28 free fermions in a floor plan of six rectangles

A · ·
B C ·
D E F

The lettered columns are 2, 1 and 1 wide, and the rows, from the top, 1, 1 and 2 high. Spinless fermions fill the lowest 28 levels λₙ of the continuum −∇² in their union, which has hard walls. Bound each level and the total energy. Which level is sin πx sin πy?

Bounds are rounded outwards (lower ones down, upper ones up). Gaps and percentages come from the printed bounds.

With area 13, the Li–Yau bound on the sum is 2π×28²/13 ≥ 378.9. Cutting the region into rectangles, and freeing each side that isn't entirely wall, lowers every level. A rectangle's levels are π² times the sum of (half-waves/length)² along x and y:

piece | size | hard on | levels/π²
AB | 2×2 | left, top | (1/4)² + (1/4)² = 1/8; (1/4)² + (3/4)² = 5/8; (3/4)² + (1/4)² = 5/8; (3/4)² + (3/4)² = 9/8; (1/4)² + (5/4)² = 13/8; (5/4)² + (1/4)² = 13/8; (3/4)² + (5/4)² = 17/8; (5/4)² + (3/4)² = 17/8; (1/4)² + (7/4)² = 25/8; (5/4)² + (5/4)² = 25/8; (7/4)² + (1/4)² = 25/8; too high: (3/4)² + (7/4)² = 29/8
C | 1×1 | right, top | (1/2)² + (1/2)² = 1/2; (1/2)² + (3/2)² = 5/2; (3/2)² + (1/2)² = 5/2; too high: (3/2)² + (3/2)² = 9/2
DEF | 4×2 | left, right, bottom | (1/4)² + (1/4)² = 1/8; (1/2)² + (1/4)² = 5/16; (1/4)² + (3/4)² = 5/8; (3/4)² + (1/4)² = 5/8; (1/2)² + (3/4)² = 13/16; 1 + (1/4)² = 17/16; (3/4)² + (3/4)² = 9/8; 1 + (3/4)² = 25/16; (1/4)² + (5/4)² = 13/8; (5/4)² + (1/4)² = 13/8; (1/2)² + (5/4)² = 29/16; (3/4)² + (5/4)² = 17/8; (5/4)² + (3/4)² = 17/8; (3/2)² + (1/4)² = 37/16; 1 + (5/4)² = 41/16; (3/2)² + (3/4)² = 45/16; (1/4)² + (7/4)² = 25/8; (5/4)² + (5/4)² = 25/8; (7/4)² + (1/4)² = 25/8; too high: (1/2)² + (7/4)² = 53/16

Hard partitions raise every level:

piece | size | levels/π²
AB | 2×2 | (1/2)² + (1/2)² = 1/2; (1/2)² + 1 = 5/4; 1 + (1/2)² = 5/4; 1 + 1 = 2; (1/2)² + (3/2)² = 5/2; (3/2)² + (1/2)² = 5/2; 1 + (3/2)² = 13/4; (3/2)² + 1 = 13/4; too high: (1/2)² + 2² = 17/4
C | 1×1 | 1 + 1 = 2; too high: 1 + 2² = 5
DEF | 4×2 | (1/4)² + (1/2)² = 5/16; (1/2)² + (1/2)² = 1/2; (3/4)² + (1/2)² = 13/16; (1/4)² + 1 = 17/16; (1/2)² + 1 = 5/4; 1 + (1/2)² = 5/4; (3/4)² + 1 = 25/16; (5/4)² + (1/2)² = 29/16; 1 + 1 = 2; (1/4)² + (3/2)² = 37/16; (1/2)² + (3/2)² = 5/2; (3/2)² + (1/2)² = 5/2; (5/4)² + 1 = 41/16; (3/4)² + (3/2)² = 45/16; 1 + (3/2)² = 13/4; (3/2)² + 1 = 13/4; (7/4)² + (1/2)² = 53/16; (5/4)² + (3/2)² = 61/16; (1/4)² + 2² = 65/16; (7/4)² + 1 = 65/16; too high: (1/2)² + 2² = 17/4

Crouzeix–Raviart levels μₙ on triangles of diameter at most h give 1/λₙ ≤ 1/μₙ + (0.1893h)² (Liu). This proves λ₃₀ ≥ 34.2, which lets the Lehmann–Goerisch method turn 29 piecewise polynomial Ritz functions into lower bounds. Level by level, there are four lower bounds and two upper ones:

n | ≥ cut | ≥ enclosing 4×4 box | ≥ Liu | ≥ Lehmann | ≤ Ritz | ≤ partitioned
1 | 1.23 | 1.23 | 1.76 | 1.77315 | 1.77316 | 3.09
2 | 1.23 | 3.08 | 3.58 | 3.59227 | 3.59229 | 4.94
3 | 3.08 | 3.08 | 4.62 | 4.63737 | 4.63739 | 4.94
4 | 4.93 | 4.93 | 6.06 | 6.08093 | 6.08094 | 8.02
5 | 6.16 | 6.16 | 7.33 | 7.35606 | 7.35608 | 10.49
6 | 6.16 | 6.16 | 8.78 | 8.82686 | 8.82687 | 12.34
7 | 6.16 | 8.01 | 9.94 | 10.00783 | 10.00785 | 12.34
8 | 6.16 | 8.01 | 11.14 | 11.19307 | 11.19308 | 12.34
9 | 8.01 | 10.48 | 12.22 | 12.28391 | 12.28392 | 12.34
10 | 10.48 | 10.48 | 12.90 | 12.97551 | 12.97553 | 15.43
11 | 11.10 | 11.10 | 14.06 | 14.13764 | 14.13767 | 17.89
12 | 11.10 | 12.33 | 16.02 | 16.12695 | 16.12697 | 19.74
13 | 15.42 | 12.33 | 17.09 | 17.22627 | 17.22630 | 19.74
14 | 16.03 | 15.42 | 17.14 | 17.27319 | 17.27321 | 19.74
15 | 16.03 | 15.42 | 19.60 | 19.73920 | 19.73922 | 22.83
16 | 16.03 | 16.03 | 19.65 | 19.83491 | 19.83498 | 24.68
17 | 16.03 | 16.03 | 20.76 | 20.92724 | 20.92726 | 24.68
18 | 17.88 | 17.88 | 23.56 | 23.82854 | 23.82869 | 24.68
19 | 20.97 | 17.88 | 23.92 | 24.14006 | 24.14017 | 24.68
20 | 20.97 | 19.73 | 24.06 | 24.31895 | 24.31905 | 25.30
21 | 20.97 | 20.97 | 24.16 | 24.41031 | 24.41036 | 27.76
22 | 20.97 | 20.97 | 27.23 | 27.49932 | 27.49963 | 32.08
23 | 22.82 | 22.82 | 27.38 | 27.66528 | 27.66543 | 32.08
24 | 24.67 | 22.82 | 29.06 | 29.41704 | 29.41755 | 32.08
25 | 24.67 | 24.67 | 29.08 | 29.43407 | 29.43462 | 32.08
26 | 25.29 | 24.67 | 31.49 | 31.89502 | 31.89586 | 32.70
27 | 27.75 | 25.29 | 31.81 | 32.21813 | 32.21978 | 37.63
28 | 30.84 | 25.29 | 32.81 | 33.22962 | 33.23255 | 40.10

Below, bracketing sums the cut and partitioned columns, and the finer Liu row and the last row sum theirs. The other rows are separate runs. Rows with a polynomial degree use Lehmann–Goerisch and Ritz, on meshes that are plain or graded towards the re-entrant corners. Liu's totals are compared with the last upper bound.

method | size | total ≥ | total ≤ | gap/upper | time
bracketing | 3 and 3 pieces | 413 | 587 | 30% | –
Liu, h = 0.35 | 784 edges | 447.2 | – | 13% | 0.2 s
Liu, h = 0.088 | 12928 edges | 507.2 | – | 0.95% | 4.3 s
degree 2 | 241 functions | no bound, as Ritz value 29 is 35.03 | 529.2 | – | 20 ms
degree 3 | 565 functions | 501 | 514 | 2.5% | 70 ms
degree 3, graded | 787 functions | 503.6 | 512.8 | 1.8% | 0.1 s
degree 5, graded | 2881 functions | 512.0487 | 512.0565 | 0.0015% | 0.4 s

The function sin πx sin πy vanishes on every grid line, so 2π² = 19.739… is an exact level. Only the enclosure of λ₁₅ contains it, so it is that level, and simple. It has 13 nodal domains, where Courant's theorem allows 15.